One electron on the bare nuclei of C₅H₆OS (SMILES OCc1cccs1)

The 13 nuclei of C₅H₆OS are fixed by this idealized Z-matrix, in bohr and degrees:
O1
C2 O1 2.7
C3 C2 2.8 O1 107
C4 C3 2.6 C2 128 O1 70
C5 C4 2.7 C3 112 C2 180
C6 C5 2.6 C4 112 C3 0
S7 C6 3.25 C5 112 C4 0
H8 O1 1.85 C2 107 C3 55
H9 C2 2.05 O1 109 H8 −70
H10 C2 2.05 O1 108 H8 175
H11 C4 2.05 C3 123 C2 0
H12 C5 2.05 C4 125 C3 180
H13 C6 2.05 C5 128 C4 180
One nonrelativistic electron in ℝ³ has H = −½Δ − Σ Zᵢ/rᵢ in atomic units. We enclose the deepest levels of this ion, C₅H₆OS⁵⁹⁺.

Bounds are rounded outwards (lower ones down, upper ones up). Percentages come from the printed numbers.

Near a nucleus Z, the other 12 attract by Φ + U₁ + U₂ + …, where the multipole Uₗ has the angular mean square (Mₗrˡ)²/(2l+1), so M₁ is the field. Its 1s level should be near e = −Z²/2 − Φ. Distances are shown rounded, but all sums use them unrounded.
S7: Φ = 8/6.81 + 6/5.22 + 6/3.23 + 2×6/4.86 + 6/3.25 + 1/6.29 + 1/5.37 + 1/6.72 + 1/6.83 + 1/6.84 + 1/4.63 ≈ 9.500, so e ≈ −137.500. The fields, 0.58 from C3, 0.57 from C6, 0.25 from C4, 0.25 from C5 and 8 more, combine to M₁ = 1.52; M₂ = 0.273 and M₃ = 0.087.

Cutting space into disjoint balls and their exterior, with Neumann conditions, lowers every level. For a nucleus alone in a ball of radius d, the slopes of hydrogen's regular s and p solutions at Zd give floors, in units of Z²: S (d = 0.9) has its first two levels above −0.501×256 and −0.127×256; O (d = 0.7) has no level under −0.503×64; C (d = 0.7) has no level under −0.522×36; H (d = 0.5) has no level under −3.056. In S7's ball the others attract by at most Σ Z/(distance − 0.9) ≈ 8/5.91 + 6/4.32 + 6/2.33 + 2×6/3.96 + 6/2.35 + 1/5.39 + 1/4.47 + 1/5.82 + 1/5.93 + 1/5.94 + 1/3.73, which rounds up to 12.1. The exterior's potential is harmonic, so it is lowest on some ball's surface. For each ball, here are that attraction, the floors under its first two levels, and the floor under the potential on its surface.
ball | others | first | second | surface
O1 | 11.9 | −44.1 | – | −23.4
C2 | 16.0 | −34.8 | – | −24.6
C3 | 19.2 | −38.0 | – | −27.8
C4 | 16.4 | −35.2 | – | −25.0
C5 | 15.4 | −34.2 | – | −24.0
C6 | 16.1 | −34.9 | – | −24.7
S7 | 12.1 | −140.4 | −44.7 | −29.9
H8 (the worst H) | 15.5 | −18.6 | – | −17.5
So at most one level lies under ρ = −44.7, set by S7's second level, and the ground energy is at least −140.4, against −1800 for the united atom. The balls tried give no ρ a full hartree above the 1s levels of C and O, so those aren't enclosed.

With that count, Temple's lower bound lies about σ²/(−44.7 − e) under the energy of a trial function with variance σ². A plain 1s has σ² ≈ M₁²/Z² + 9M₂²/2Z⁴ + 45M₃²/Z⁶. The factor 1 + Σ Uₗ(1/(lZ²) + r/((l+1)Z)), over l ≤ L, cancels those multipoles and gains about 9M₁²/4Z⁴ + 15M₂²/2Z⁶ + 525M₃²/8Z⁸.
S7: σ² ≈ 1.52²/256 + 0.273²/14564 + 0.087²/372827 ≈ 0.0090, and with every remainder bounded it is at most 0.0091, costing 0.0091/92.8 = 9.8×10⁻⁵. Polarizing gains 7.9×10⁻⁵ + 3.3×10⁻⁸ + 1.2×10⁻¹⁰, and leaves σ² ≤ 5.6×10⁻⁶, 6.7×10⁻⁸, 4.6×10⁻⁸ for L = 1, 2, 3.

Temple's and Ritz's bounds take 90 ms of interval arithmetic. The table has the level's enclosure without polarization, its widths before rounding as L grows, and the best enclosure.
level | near | L=0 | widths at L=1, 2, 3 | best | width/Φ
1 | S7 | [−137.500096, −137.499998] | 6×10⁻⁸, 7×10⁻¹⁰, 4×10⁻¹⁰ | [−137.500077617, −137.500077616] | 1×10⁻⁸%

To more digits S7's e is in [−137.4999981, −137.4999980], so level 1 lies between 7.95×10⁻⁵ and 7.97×10⁻⁵ below it. The balls' −140.4 was 2.1% too low.